Quantum Max Cut on a graph with 9 vertices and 14 edges

On 9 qubits, hᵢⱼ = (1 − SWAPᵢⱼ)/2 projects on a singlet. Bound the top eigenvalue λ of Σ hᵢⱼ over the 14 edges 1–2, 1–9, 2–3, 2–5, 3–4, 3–6, 4–5, 4–7, 5–6, 5–8, 6–7, 7–8, 7–9, 8–9.

Bounds are rounded outwards (lower ones down, upper ones up). Percentages come from the printed bounds, and the share of λ that the matching achieves is rounded down.

Any state's score bounds λ from below. A maximum cut, {1,3,5,7} | {2,4,6,8,9}, misses 8–9, and scores 13/2 as a product state. Singlets on the matching 1–9, 3–6, 4–7, 5–8 leave 1/4 on the other edges, and score 4 + 10/4 = 6.5.

From above, a star of d edges has Σh ≤ (d+1)/2, so the positive parts of 2⟨h⟩ − 1 form a fractional matching. Its dual, yᵢ + yⱼ ≥ 1 with y = 1/2 on every vertex, gives λ ≤ (14 + 4.5)/2 = 9.25.

Squares of Hermitian operators are nonnegative, and expand by h² = h and {hᵢⱼ, hᵢₖ} = (hᵢⱼ + hᵢₖ − hⱼₖ)/2.
  (3 − 2(h₁₂ + h₁₉))² = 9 − 6(h₁₂ + h₁₉) − 2h₂₉, weight 5
  (2 − (h₂₃ + h₃₄ + h₃₆))² = 4 − 2(h₂₃ + h₃₄ + h₃₆) − 0.5(h₂₄ + h₂₆ + h₄₆), weight 15
  (5 − 2(h₂₅ + h₄₅ + h₅₆ + h₅₈))² = 25 − 10(h₂₅ + h₄₅ + h₅₆ + h₅₈) − 2(h₂₄ + h₂₆ + h₂₈ + h₄₆ + h₄₈ + h₆₈), weight 3
  (3 − 2(h₄₇ + h₆₇))² = 9 − 6(h₄₇ + h₆₇) − 2h₄₆, weight 5
  (3 − 2(h₇₈ + h₇₉ + h₈₉))² = 9 − 6(h₇₈ + h₇₉ + h₈₉), weight 5
The weighted sum is ≥ 0, with constant 5×9 + 15×4 + 3×25 + 5×9 + 5×9 = 270. Dropping non-edges, each coefficient of −h should reach 30:
  1–2: 5×6 = 30
  1–9: 5×6 = 30
  2–3: 15×2 = 30
  2–5: 3×10 = 30
  3–4, 3–6: 15×2 = 30
  4–5, 5–6: 3×10 = 30
  4–7, 6–7: 5×6 = 30
  5–8: 3×10 = 30
  7–8: 5×6 = 30
  7–9: 5×6 = 30
  8–9: 5×6 = 30
So λ ≤ 270/30 = 9.

Diagonalization certifies 8.35796 ≤ λ ≤ 8.35797. Measured from the lower end, the stars are 11% off and these squares 7.7%. At level k of a hierarchy, a semidefinite program finds the best sum of squares of degree-k polynomials in Paulis or swaps:
  Pauli level 1 (29 moments): λ ≤ 12.5629, 50% off
  swap level 1 (281 moments): λ ≤ 8.5049, 1.8% off
  Pauli level 2 (281 moments, 0.1 s): λ ≤ 8.4022, 0.53% off
  swap level 1 plus products of two edges (803 moments, 0.7 s): λ ≤ 8.35797, <0.001% off

Uncertified ⟨h⟩ at swap level 1 (in brackets, the top eigenstate), for one edge of each symmetry class: 0.62 (0.53) on 1–2, 0.78 (0.89) on 1–9, 0.64 (0.66) on 2–3, 0.59 (0.59) on 2–5, 0.66 (0.65) on 3–4, 0.62 (0.61) on 4–5, 0.66 (0.63) on 4–7, 0.58 (0.63) on 5–8, 0.53 (0.62) on 7–8, 0.43 (0.48) on 7–9, 0.45 (0.19) on 8–9. The relaxation puts 12.145 on the 36 pairs within {1…9}, where a total spin ≥ 1/2 allows (9 − 1)(9 + 3)/8 = 12. That constraint alone gives 8.4680, closing 25% of the gap.

Total spin 9/2 scores 0. For each lower total spin S, the top eigenvalue, and its bound from swap level 1 with ⟨hS²⟩ = S(S+1)⟨h⟩ imposed:
  S = 7/2, irrep [8,1], dimension 9 − 1 = 8: x/2 ≈ 3.207, where x² − 10x + 23 = 0; bound 3.208
  S = 5/2, irrep [7,2], dimension 36 − 9 = 27: 5.634; bound 5.722
  S = 3/2, irrep [6,3], dimension 84 − 36 = 48: 7.330; bound 7.487
  S = 1/2, irrep [5,4], dimension 126 − 84 = 42: 8.358; bound 8.452
Only S = 1/2 has a bound reaching λ.

By the printed squares alone, the matching achieves 6.5/9 ≥ 72.2% of λ. With an integral matching the star formula would read (14 + 4)/2 = 9, and the squares prove that too.